Landau levels with both Rashba and Dresselhaus coupling

An electron in the continuum plane has H = ½π² + 0.2(σ_xπ_y − σ_yπ_x) + 0.1(σ_xπ_x − σ_yπ_y) + 0.25σ_z, with π = p + 0.25(−y, x) for a field B = 0.5, Pauli matrices σ and ħ = m = e = 1. With n the Landau index, the parity (−1)ⁿσ_z is conserved. Enclose E, the second Landau level of parity +1.

Bounds, including intermediate ones, are rounded outwards (lower ones down, upper ones up). Relative gaps come from the printed numbers.

The state (n, σ_z) has energy ½(n + ½) + 0.25σ_z. The Rashba term joins (n, ↑) to (n + 1, ↓), with the squared element 2·0.5·0.2²(n + 1) = 0.04(n + 1). The Dresselhaus term joins (n, ↓) to (n + 1, ↑), with 0.01(n + 1). The sector is a chain with energies aᵢ and bonds bᵢ from i to i + 1:
i | n, spin | aᵢ | bᵢ²
0 | 0, ↑ | 0.5 | 0.04
1 | 1, ↓ | 0.5 | 0.02
2 | 2, ↑ | 1.5 | 0.12
3 | 3, ↓ | 1.5 | 0.04
4 | 4, ↑ | 2.5 | 0.2
5 | 5, ↓ | 2.5 | 0.06
6 | 6, ↑ | 3.5 | 0.28
7 | 7, ↓ | 3.5 | 0.08

Cutting the chain gives upper bounds. For lower bounds, Cauchy–Schwarz trades each bond b of the tail for shifts −w and −b²/w of its two sites. If the tail then stays above ε, there are at most as many levels below ε as negative pivots dᵢ = aᵢ − ε − bᵢ²/dᵢ₊₁.

Keep 3 sites, with w alternating between 0.16 and 0.025 from b₂ on. Site 3 becomes 1.5 − 0.025 − 0.12/0.16 ≥ 0.7250, and site 4 becomes 2.5 − 0.16 − 0.04/0.025 ≥ 0.7400. Every two sites these rise by 0.50 and 0.20. At ε = 0.6853:
  d₂ = 0.8147 − 0.16 ≈ 0.6547
  d₁ = −0.1853 − 0.02/0.6547 ≈ −0.2158483
  d₀ = −0.1853 + 0.04/0.2158483 ≈ 0.000015
With one negative pivot, E ≥ 0.6853. The plain cut at ε = 0.6881 has
  d₂ = 0.8119
  d₁ = −0.1881 − 0.02/0.8119 ≈ −0.2127336
  d₀ = −0.1881 + 0.04/0.2127336 ≈ −0.000071
With two negative pivots, E ≤ 0.6881.

Keep 6 sites, with w alternating between 0.023 and 0.11 from b₅ on. Site 6 becomes 3.5 − 0.11 − 0.06/0.023 ≥ 0.781304347, and site 7 becomes 3.5 − 0.023 − 0.28/0.11 ≥ 0.931545454. Every two sites these rise by 0.13 and 0.27. At ε = 0.685481141:
  d₅ = 1.814518859 − 0.023 ≈ 1.791518859
  d₄ = 1.814518859 − 0.2/1.791518859 ≈ 1.70288174226
  d₃ = 0.814518859 − 0.04/1.70288174226 ≈ 0.791029265444
  d₂ = 0.814518859 − 0.12/0.791029265444 ≈ 0.662817771263
  d₁ = −0.185481141 − 0.02/0.662817771263 ≈ −0.215655347044
  d₀ = −0.185481141 + 0.04/0.215655347044 ≈ 0.00000000078
With one negative pivot, E ≥ 0.685481141. The plain cut at ε = 0.685481219 has
  d₅ = 1.814518781
  d₄ = 1.814518781 − 0.2/1.81452 ≈ 1.704297
  d₃ = 0.814518781 − 0.04/1.704297 ≈ 0.7910487
  d₂ = 0.814518781 − 0.12/0.7910487 ≈ 0.66282142
  d₁ = −0.185481219 − 0.02/0.66282142 ≈ −0.215655259
  d₀ = −0.185481219 + 0.04/0.215655259 ≈ −0.0000000015
With two negative pivots, E ≤ 0.685481219.

In exact arithmetic, with gaps relative to the cyclotron energy 0.5:
sites | first w | lower | upper | relative gap | seconds
2 | 0.031 | 0.685 | 0.701 | 0.032 | 0.03
3 | 0.16 | 0.6853 | 0.6881 | 0.0056 | 0.03
4 | 0.024 | 0.685479 | 0.685571 | 1.8e-4 | 0.03
5 | 0.12 | 0.6854806 | 0.6854869 | 1.3e-5 | 0.03
6 | 0.023 | 0.685481141 | 0.685481219 | 1.6e-7 | 0.03
8 | 0.022 | 0.68548114443 | 0.68548114446 | 6.0e-11 | 0.03

The eigenstate's weights on sites 0 to 5 are about 0.5244, 0.4511, 0.0205, 0.0039, 5.4e-5 and 3.4e-6 (uncertified). They give ⟨σ_z⟩ ≈ 0.090.

The first three levels of each parity:
parity | level | lower | upper
+1 | 1 | 0.29077 | 0.29078
+1 | 2 | 0.68548 | 0.68549
+1 | 3 | 1.15216 | 1.15217
−1 | 1 | −0.01075 | −0.01074
−1 | 2 | 0.71059 | 0.71060
−1 | 3 | 1.25960 | 1.25961
The ground level has parity −1, and the first gap lies between 0.30151 and 0.30153, against 0.5 without spin–orbit coupling.